Bound states of a network with six attractive vertices and four leads

The wires are AC, BD, DH, GH of length 1; AB, CE, EF, FG, FI of length 2. Half-infinite leads start at A, E, H and I. A continuous ψ has the energy ∫ψ′² + Σαψ(vertex)², with α = −2 at B, D and F; α = −1 at C, E and G; α = 0 at H; α = 1 at A and I. Count the levels λ = −κ² below the continuum, and bound them.

Bounds on λ and κ are rounded outwards (lower ones down, upper ones up), and for the supersolution κ coth κℓ is rounded down and κ/sinh κℓ up. Percentages and factors come from the printed bounds, and are rounded up.

For given vertex values, named after the vertices, the least energy is approached with ψ linear on the wires and nearly constant on the leads:

5A²/2 − B²/2 + C²/2 − F²/2 + G²/2 + 2H² + 3I²/2 − AB − 2AC − 2BD − CE − 2DH − EF − FG − FI − 2GH
= (3/2)(I − F/3)² + (5/2)(A − B/5 − 2C/5)² − (3/5)(B + C/3 + 5D/3)² + (1/6)(C + 2D − 3E)² + (D + E − H)² − (5/2)(E + F/5 − 2H/5)² − (17/30)(F + 15G/17 + 6H/17)² + (16/17)(G − 7H/8)² + (3/4)H².

With three negative squares, there are exactly three negative levels.

Cutting every wire at its midpoint lowers all levels, and forcing ψ = 0 at a vertex's neighbours raises the lowest. Either way, each attractive vertex is left at the centre of a star, whose κ solves one equation.

vertex | cut star | pinned star
B | κ[tanh(κ/2) + tanh(κ)] = 2, κ ≤ 1.362 | κ[coth(κ) + coth(2κ)] = 2, κ ≥ 0.742
C, G | κ[tanh(κ/2) + tanh(κ)] = 1, κ ≤ 0.888 | unbound: Σ1/ℓ = 3/2 ≥ 1
D | κ[2 tanh(κ/2)] = 2, κ ≤ 1.544 | unbound: Σ1/ℓ = 2 ≥ 2
E | κ[1 + 2 tanh(κ)] = 1, κ ≤ 0.514 | unbound: Σ1/ℓ = 1 ≥ 1
F | κ[3 tanh(κ)] = 2, κ ≤ 0.92 | κ[3 coth(2κ)] = 2, κ ≥ 0.517

So −2.39 ≤ λ₁ ≤ −0.550.

For given vertex values, the least energy plus κ²∫ψ² is a quadratic form. Its matrix Q has the diagonal α + κ×(leads) + Σκ coth κℓ and the off-diagonals −κ/sinh κℓ. At κ = 1.27, (κ coth κℓ, κ/sinh κℓ) is (1.487, 0.775) for ℓ = 1; (1.285, 0.202) for ℓ = 2. Rounded down and applied to (3, 50, 2, 48, 1, 1, 5, 10, 1), Q gives

A: 5.042×3 − 0.202×50 − 0.775×2 = 3.476
B: 0.772×50 − 0.202×3 − 0.775×48 = 0.794
C: 1.772×2 − 0.775×3 − 0.202×1 = 1.017
D: 0.974×48 − 0.775×(50 + 10) = 0.252
E: 2.840×1 − 0.202×(2 + 1) = 2.234
F: 1.855×1 − 0.202×(1 + 5 + 1) = 0.441
G: 1.772×5 − 0.202×1 − 0.775×10 = 0.908
H: 4.244×10 − 0.775×(48 + 5) = 1.365
I: 3.555×1 − 0.202×1 = 3.353

Such a positive vector with no negative row (a supersolution) makes Q positive semidefinite, so λ₁ ≥ −1.6129. In general Q has one negative pivot for each level below −κ². Take the pivots from A to I.

At κ = 1.261 they are 5.02, 0.750, 1.64, 0.157, 2.79, 1.82, 1.74, 0.028, 3.51, and at 1.26 the negative one is H's −0.074, so −1.5902 ≤ λ₁ ≤ −1.5876.
At κ = 0.702 they are 3.65, −0.086, 0.819, 9.04, 1.10, 0.254, 0.421, 0.997, 0.055, and at 0.701 the negative ones are B's −0.087 and I's −0.12, so −0.4929 ≤ λ₂ ≤ −0.4914.
At κ = 0.398 they are 3.05, −0.413, 0.393, 2.11, 0.011, −18.0, 0.665, 0.026, 1.04, and at 0.397 the negative ones are B's −0.41, F's −29 and I's −19, so −0.15841 ≤ λ₃ ≤ −0.15760.

Against those upper bounds, κ² of the deepest cut stars overstates the binding energies by at most 51%, a factor of 3.8 and a factor of 5.4, and the supersolution, with κ set just above the numerical ground state's, overstates the first by at most 1.6%.

With R the inverse of the zero-energy form's matrix, changing one α by −1/Rᵥᵥ makes that form singular, and a level passes through zero.

vertex | α | Rᵥᵥ | the count becomes
A | 1 | 1/3 | 4 for α < −2
B | −2 | 4/3 | 4 for α < −11/4
C | −1 | 3/4 | 4 for α < −7/3
D | −2 | 3/4 | 4 for α < −10/3
E | −1 | 1/12 | 4 for α < −13
F | −2 | 3/4 | 4 for α < −10/3
G | −1 | 25/12 | 4 for α < −37/25 ≈ −1.48
H | 0 | 4/3 | 4 for α < −3/4
I | 1 | 3/4 | 4 for α < −1/3